Boundary terms in a cluster bound for the spinless t–V model on a chain with triangles, four-rings and four sites per cell at n = 5/8

Spinless fermions move on an infinite one-dimensional lattice with sites A, B, C and D in each cell. Each cell's bonds, with the far end's cell offset in brackets, are of four types:
  α: A–C, A–C(1)
  β: A–D, A–D(1)
  γ: B–D, B–D(1)
  δ: C–D
Coordination numbers are 4 for A, 2 for B, 3 for C, and 5 for D.

  H = Σ_bonds [−t T_ij + V n_i n_j],

with T_ij = c†_i c_j + h.c. and n_i = c†_i c_i. Here t = 1 and V = 2. There are n = 5/8 fermions per site, or 5/2 per cell, and e is the ground-state energy per site.

Take the cluster A0 B0 C0 D0 A1 C1 D1, with sites numbered 1 to 7 in that order. Sites are named by position, so B1 is site B of cell 1. Which equalities between the means of equivalent operators raise its lower bound on e most, once the weights of H's own terms are optimized?

Bounds are rounded outwards (lower ones down, upper ones up). Gaps and percentages come from the printed numbers.

Averaging a ground state over the lattice's symmetries keeps its energy and gives equivalent terms equal means. So if a cluster operator h has the same total coefficient, for each type of term, as one cell of H − μ Σ n_i, then 4e − 2.5μ = ⟨h⟩, which is at least the lowest level λ of h over all sectors of particle number. Each bound has its own best μ, and a cluster's means refer to a mixture of the lowest states of h with the right density. The cluster has the bonds α 13 16 56, β 14 17 57, γ 24 27, δ 34 67. Equal weights give
  h = −(2/3)(T_13 + T_14 + T_16 + T_17 + T_56 + T_57) − (T_24 + T_27) − 0.5(T_34 + T_67) + (4/3)(n_1 n_3 + n_1 n_4 + n_1 n_6 + n_1 n_7 + n_5 n_6 + n_5 n_7) + 2(n_2 n_4 + n_2 n_7) + (n_3 n_4 + n_6 n_7) − μ[0.5(n_1 + n_3 + n_4 + n_5 + n_6 + n_7) + n_2],
and e ≥ −0.09258 at μ ≈ 6.48. The largest sector has 35 states. Some of the means that should agree are (uncertified)
  T_13 0.243, T_16 0.820, T_56 0.196;
  n_1 n_3 0.466, n_1 n_6 0.103, n_5 n_6 0.471;
  T_14 0.290, T_17 0.233, T_57 0.318;
  n_1 n_4 0.032, n_1 n_7 0.033, n_5 n_7 0.066;
  T_24 0.322, T_27 0.273;
  T_34 0.360, T_67 0.332;
  n_3 n_4 0.073, n_6 n_7 0.026;
  n_1 0.526, n_5 0.932;
  n_3 0.912, n_6 0.522;
  n_4 0.116, n_7 0.098.
The optimized weights, at μ = 5.92, round to
  h = −1.2 T_13 − 0.32 T_16 − 0.48 T_56 − 0.5 T_14 − 0.83 T_17 − 0.67 T_57 − 0.77 T_24 − 1.23 T_27 − 0.43 T_34 − 0.57 T_67 + 0.95 n_1 n_3 + 1.85 n_1 n_6 + 1.2 n_5 n_6 + 0.64 n_1 n_4 + 2 n_1 n_7 + 1.36 n_5 n_7 + 1.92 n_2 n_4 + 2.08 n_2 n_7 + 0.23 n_3 n_4 + 1.77 n_6 n_7 − 4.34 n_1 − 1.58 n_5 − 5.92 n_2 − 1.96 n_3 − 3.96 n_6 − 2.58 n_4 − 3.34 n_7.
With 0, 1, 2, … fermions the lowest levels are about 0.00, −6.69, −11.57, −14.33, −14.603, −14.606, −14.19, −9.68. The proved minimum gives e ≥ [−14.60615 + 5.92 × 2.5]/4 ≥ 0.04846. A separate certificate, not shown, has less rounded coefficients, and its own minimum over all particle numbers gives 0.04924.

Upper bounds come from trial states. Uncorrelated sites, filled at random, have energy 175/128. A Hartree–Fock state in a doubled cell (densities that differ by up to 0.17 on equivalent sites) gives e ≤ 0.10552. Matrix-product states of bond dimension 16, 40 and 100 give e ≤ 0.10033, 0.09994 and 0.09991. A gap is the distance from a lower bound to 0.09991, relative to the energy 175/128 − 0.09991 ≈ 1.26728 gained over the uncorrelated sites.

If operators F and G are equivalent in the lattice, a multiple of F − G may be added to h, and the best one forces ⟨F⟩ = ⟨G⟩. For the five types of operator whose means disagree most, among simple ones on up to three orbitals, imposing just the most violated relation gives
  T_37 − T_46, with mean 0.164: e ≥ 0.05310;
  n_2 T_37 − n_2 T_46, with mean 0.159: e ≥ 0.05312;
  n_1 T_37 − n_1 T_46, with mean 0.120: e ≥ 0.05230;
  n_6 T_37 − n_3 T_46, with mean 0.107: e ≥ 0.05239;
  n_3 T_67 − n_6 T_34, with mean 0.054: e ≥ 0.05104.
Each step below makes such trials and keeps the best, reoptimizing all coefficients. An arrow is a translation, and ~ another symmetry.
step | F | G | their sites | ⟨F⟩, ⟨G⟩ before | both after | lower bound | its rise as a share of the starting gap
1 | n_2 T_37 | n_2 T_46 | B0 C0 D1 ~ B0 D0 C1 | −0.001, −0.160 | −0.050 | 0.05312 | 7.7%
2 | n_3 T_14 | n_6 T_57 | C0 A0 D0 → C1 A1 D1 | 0.064, 0.058 | 0.056 | 0.05365 | 1.0%
3 | n_3 T_27 | n_6 T_24 | C0 B0 D1 ~ C1 B0 D0 | 0.225, 0.217 | 0.222 | 0.05375 | 0.2%
4 | n_5 T_16 | n_1 T_56 | A1 A0 C1 ~ A0 A1 C1 | 0.434, 0.431 | 0.432 | 0.05383 | 0.2%
5 | n_7 T_14 | n_4 T_17 | D1 A0 D0 ~ D0 A0 D1 | 0.016, 0.013 | 0.015 | 0.05387 | 0.1%

At step 2 the largest mismatch, 0.008 between n_3 T_27 and n_6 T_24, would have gained 0.00012, against 0.00053 for the one kept.

Optimizing the weights of H's terms imposes 15 relations and gives 0.04924. Whole families add to that:
family | more relations | lower bound | share of that gap closed
+ n_k T_ij | 33 | 0.05436 | 10%
+ T_ij | 2 | 0.05311 | 7.6%
+ n_k n_i n_j | 9 | 0.05214 | 5.7%
+ n_i n_j | 2 | 0.05023 | 2.0%
+ the families on up to two orbitals together | 4 | 0.05326 | 7.9%
+ the families on up to three orbitals together | 46 | 0.05437 | 10%
The single families' largest mismatches at the optimized weights are n_2 T_37 −0.001 against n_2 T_46 −0.160; T_37 −0.017 against T_46 −0.181; n_1 n_3 n_7 0.039 against n_1 n_4 n_6 0.025; n_3 n_7 0.073 against n_4 n_6 0.062.
The last row took 0.7 s from a warm start, and the five chosen relations reach 90% of its gain over their starting point.

The gap 0.04554 of the best bound splits among the terms of H by the difference of their uncertified means:
term | coefficient per site | mean in the bound | in the best trial state | part of the gap
T_ij on α bonds | −0.5 | 0.4357 | 0.4003 | 0.018
n_i n_j on α bonds | 1 | 0.4834 | 0.4633 | −0.020
T_ij on β bonds | −0.5 | 0.1980 | 0.2255 | −0.014
n_i n_j on β bonds | 1 | 0.0639 | 0.0605 | −0.003
T_ij on γ bonds | −0.5 | 0.3153 | 0.2489 | 0.033
n_i n_j on γ bonds | 1 | 0.0671 | 0.0841 | 0.017
T_ij on δ bonds | −0.25 | 0.3994 | 0.3621 | 0.009
n_i n_j on δ bonds | 0.5 | 0.0286 | 0.0398 | 0.006

Result: 0.05437 ≤ e ≤ 0.09991, a gap of 3.6%. The lower bound comes from adding the families on up to three orbitals together, by a separate certificate that is not shown.